Three-spin clusters in a Heisenberg magnet on an infinite chain of period two

Site i has spin sᵢ and spin vector Sᵢ (ħ = 1). H is the sum of h over all shifts of the site numbers by multiples of 2. Enclose the ground-state energy per cell, e₀, for
  (a) h = 2S₁·S₂ + S₂·S₃, with all spins 1/2
  (b) h = 2S₁·S₂ + 3S₂·S₃, with all spins 1/2
  (c) h = 4S₁·S₂ + S₂·S₃, with all spins 1/2
  (d) h = 4S₁·S₂ + 3S₂·S₃, with all spins 1/2

Bounds are rounded outwards (lower ones down, upper ones up). Percentages come from the rounded numbers as printed.

(a) Giving each term its own lowest eigenvalue, e₀ ≥ −9/4. On the doublets of three spins ½, the swaps 2Sᵢ·Sⱼ + ½ act as reflections in mirrors 60° apart. So a cluster with couplings u, v, w has the levels −(u + v + w)/4 ± R/2, with R² = u² + v² + w² − uv − uw − vw, and a quartet at (u + v + w)/4. Translates of a term count as the same term. Split h into these parts:
  2S₁·S₂ + S₂·S₃ has R² = 4 + 1 − 2 = 3, minimum −3/4 − √3/2
So e₀ ≥ −3/4 − √3/2 ≥ −1.6161.

For an upper bound, take the state, repeated every two sites, with
  the singlet S₁·S₂ = −3/4
A bond between separate factors of the state gives ⟨Sᵢᶻ⟩⟨Sⱼᶻ⟩. This gives ⟨h⟩ = 2·(−3/4) = −3/2 = −1.5.

Hence −1.6161 ≤ e₀ ≤ −1.5, a gap of 7.7% of the trial energy's depth below the spectrum's mean (at 0). A ring of 12 sites gives −1.554 (uncertified).

(b) Term by term, e₀ ≥ −15/4. Split h into these parts:
  2S₁·S₂ + 3S₂·S₃ has R² = 4 + 9 − 6 = 7, minimum −5/4 − √7/2
So e₀ ≥ −5/4 − √7/2 ≥ −2.5729.

For an upper bound, take the state, repeated every two sites, with
  the singlet S₂·S₃ = −3/4
This gives ⟨h⟩ = 3·(−3/4) = −9/4 = −2.25.

Hence −2.5729 ≤ e₀ ≤ −2.25, a gap of 14% of the trial energy's depth below the spectrum's mean (at 0). A ring of 12 sites gives −2.404.

(c) Term by term, e₀ ≥ −15/4. Split h into these parts:
  4S₁·S₂ + S₂·S₃ has R² = 16 + 1 − 4 = 13, minimum −5/4 − √13/2
So e₀ ≥ −5/4 − √13/2 ≥ −3.0528.

For an upper bound, take the state, repeated every two sites, with
  the singlet S₁·S₂ = −3/4
This gives ⟨h⟩ = 4·(−3/4) = −3.

Hence −3.0528 ≤ e₀ ≤ −3, a gap of 1.8% of the trial energy's depth below the spectrum's mean (at 0). A ring of 12 sites gives −3.025.

(d) Term by term, e₀ ≥ −21/4. Split h into these parts:
  4S₁·S₂ + 3S₂·S₃ has R² = 16 + 9 − 12 = 13, minimum −7/4 − √13/2
So e₀ ≥ −7/4 − √13/2 ≥ −3.5528.

For an upper bound, take the state, repeated every two sites, with
  the singlet S₁·S₂ = −3/4
This gives ⟨h⟩ = 4·(−3/4) = −3.

Hence −3.5528 ≤ e₀ ≤ −3, a gap of 18% of the trial energy's depth below the spectrum's mean (at 0). A ring of 12 sites gives −3.271.